Bounds from closed walks for the mass-imbalanced Hubbard model on the Laves graph at n = 1

Spin-½ electrons move on an infinite three-dimensional lattice with sites A, B, C and D in each cell. Each cell's bonds, with the far end's cell offset in brackets, are A–B, A–C, A–D, B–C(1,0,0), C–D(0,1,0), D–B(0,0,1). Each site has three bonds.

  H = Σ_bonds [−t↑ T↑_ij − t↓ T↓_ij] + Σ_sites U d_i,

with T↑_ij = c†_i↑ c_j↑ + h.c., T↓_ij = c†_i↓ c_j↓ + h.c., n_i = n_i↑ + n_i↓ and d_i = n_i↑ n_i↓. Here t↑ = 1, t↓ = 0.5 and U = 4. There is n = 1 electron per site, with any magnetization, and e is the ground-state energy per site. What do closed walks prove about e and ⟨d⟩?

Bounds are rounded outwards (lower ones down, upper ones up). Gaps come from the printed bounds, as does the percentage after “at least”, which is rounded down.

The Langer–Mattis bound. The lattice is bipartite, so averaging over particle–hole conjugation makes every ⟨n_iσ⟩ = ½. Then b_iσ = (2n_i,−σ − 1)c_iσ has {b, b†} = 1 and ⟨{c, b†}⟩ = 0, so c and b obey Pauli's principle as two orbitals would. Since d = (c†b + b†c)/4 + n_σ/2, H is quadratic in them apart from U/4 per site, and a level ε of the spin-up hopping matrix gives the block [[ε, 2/3], [2/3, 0]] for spin up and 0.5 times that for spin down, with U shared in the ratio of the hoppings. Filling the negative levels gives
  e ≥ 1 − avg √(0.5625ε² + 1),
where avg is the mean over that matrix's spectrum. The Fermi sea of the mean hopping in a staggered magnetic field ±Δ has ⟨d_i⟩ = ¼ − m_i², m_i being its staggered shift of ⟨n_i↑⟩. With |U|m² ≥ 2Δm − Δ²/|U|,
  e ≤ 1 + Δ²/4 − avg √(0.5625ε² + Δ²).

At wave vector k the levels solve ε⁴ − 6ε² + (2 cos k₁ + 2 cos k₂ + 2 cos k₃ + 2 cos(k₁ + k₂ + k₃))ε + 3 − 2 cos(k₁ + k₂) − 2 cos(k₁ + k₃) − 2 cos(k₂ + k₃) = 0. Let w count the walks of j steps to each site. Then Σw², averaged over the start, is M_2j = avg ε^2j.
  From A (and likewise B, C and D), by j:
    1: 1 on B, C, D. Σw² = 3.
    2: 3 on A; 1 on B(−1,0,0), C(0,−1,0), D(0,0,−1), B(0,0,1), D(0,1,0), C(1,0,0). Σw² = 15.
    3: 5 on B, C, D; 1 on B(−1,−1,0), D(−1,0,−1), A(−1,0,0), C(0,−1,−1), A(0,−1,0), A(0,0,−1), A(0,0,1), A(0,1,0), B(0,1,1), A(1,0,0), C(1,0,1), D(1,1,0). Σw² = 87.
    4: 15 on A; 7 on 6 sites; 1 on 24 sites. Σw² = 543.
    5: 29 on 3 sites; 9 on 12 sites; 3 on A(−1,−1,−1), A(1,1,1); 2 on 9 sites; 1 on 24 sites. Σw² = 3573.
    6: 87 on A; 47 on 6 sites; 13 on 12 sites; 12 on 6 sites; 11 on 6 sites; 2 on 18 sites; 1 on 30 sites. Σw² = 24543.
So M_2 = 3, M_4 = 15, M_6 = 87, M_8 = 543, M_10 = 3573 and M_12 = 24543.

In x = ε², the square root has negative even derivatives and positive odd ones. So Gauss's quadrature overestimates its mean, and Radau's, with an extra node at x = 0, underestimates it.
  One Gauss node, at M_2: e ≥ 1 − √(0.5625 × 3 + 1) ≥ −0.6394.
  One Radau node, at M_4/M_2 = 5 with weight M_2²/M_4 = 0.6, and Δ = 1.6: 1 + 0.64 − (0.4) × 1.6 − (0.6)√(0.5625 × 5 + 2.56) gives e ≤ −0.3907.
More nodes are zeros of the orthogonal polynomials P_(j+1) = εP_j − a_j P_(j−1), with a_j = 3, 2, 2, 2, 3.25, 79/52. Each sum is of weight × square root, and its bound is certified from unrounded values.
  Gauss, to M_6: x² − 7x + 6 = 0 at 1.00000 and 6.00000; 0.60000 × 1.25000 + 0.40000 × 2.09165 ≈ 1.58666, so e ≥ −0.5867.
  Radau, to M_8, Δ = 1.6: x² − 9x + 16 = 0 at 2.43845 and 6.56155; 0.25000 × 1.60000 + 0.46595 × 1.98283 + 0.28405 × 2.50017 ≈ 2.03407, so e ≤ −0.3940.
  Gauss, to M_10: 4x³ − 49x² + 155x − 78 = 0 at 0.61780, 4.31164 and 7.32056; 0.47123 × 1.16082 + 0.38620 × 1.85076 + 0.14257 × 2.26226 ≈ 1.58431, so e ≥ −0.5844.
  Radau, to M_12, Δ = 1.6: 26x³ − 358x² + 1363x − 1139 = 0 at 1.15853, 4.91099 and 7.69971; 0.13872 × 1.60000 + 0.39664 × 1.79211 + 0.37190 × 2.30704 + 0.09274 × 2.62509 ≈ 2.03421, so e ≤ −0.3942.
Walks of 16 steps give −0.5842 ≤ e ≤ −0.3942, and of 24 or 32 steps give −0.5841 ≤ e ≤ −0.3942, in <0.1 s. By Radau's rule the lower formula is at most −0.5840.

Anderson's bound instead spreads one cell of H − μN over equivalent terms of an operator h on the sites B000 A100 B100 C100 D100 D110, numbered from 1, and takes its lowest level over all particle numbers. Sites are named by position, so B100 is site B of cell (1,0,0). The best weights, at μ = 2.01, round to
  h = −1.97(T↓_14 + T↓_23 + T↓_25 + T↓_46)/4 − 1.03 T↓_24 − 3.88(T↑_14 + T↑_23 + T↑_25 + T↑_46)/4 − 2.12 T↑_24 + 1.18(d_1 + d_3 + d_5 + d_6)/4 + 14.82(d_2 + d_4)/2 − 0.62(n_1 + n_3 + n_5 + n_6)/4 − 7.42(n_2 + n_4)/2.
With 0, 1, 2, … electrons the lowest levels are about 0.00, −6.14, −9.16, −9.85, −10.23, −10.33, −10.424, −10.34, −10.26, −9.90, −9.22, −6.21, −0.08. The proved minimum gives e ≥ [−10.4244 + 2.01 × 4]/4 = −0.5961.
Below, U varies, and the best bounds' gap is relative to |upper bound|.
U | Langer–Mattis | cluster | upper bound | gap
1 | −0.9455 | −1.0692 | −0.9024 | 4.8%
2 | −0.7915 | −0.8786 | −0.6676 | 19%
4 | −0.5841 | −0.5961 | −0.3942 | 48%
8 | −0.3677 | −0.3161 | −0.2072 | 53%
16 | −0.2026 | −0.1532 | −0.1050 | 46%
The cluster is better at U = 8 and 16. At large U the two formulas tend to −3.375/|U| and −1.6875/|U|.

At U = 4, a Hartree–Fock state in a doubled cell (local spins up to 0.41, hardly any net spin, densities that differ by up to 0.12 on equivalent sites) improves the upper bound to −0.4091, so at least 7% of the gap between the two 32-step bounds lies on the upper side. Thus −0.5841 ≤ e ≤ −0.4091. The lower bound comes from walks of 32 steps, by a separate certificate that is not shown. Since e is concave in U with slope ⟨d⟩, the chord to U = 8 gives ⟨d⟩ ≥ (−0.3161 + 0.4091)/4 ≥ 0.023, and that to U = 1 gives ⟨d⟩ ≤ (−0.4091 + 0.9455)/3 ≤ 0.179. Uncertified, the lower formula's slope is 0.080, and the best trial state has 0.083.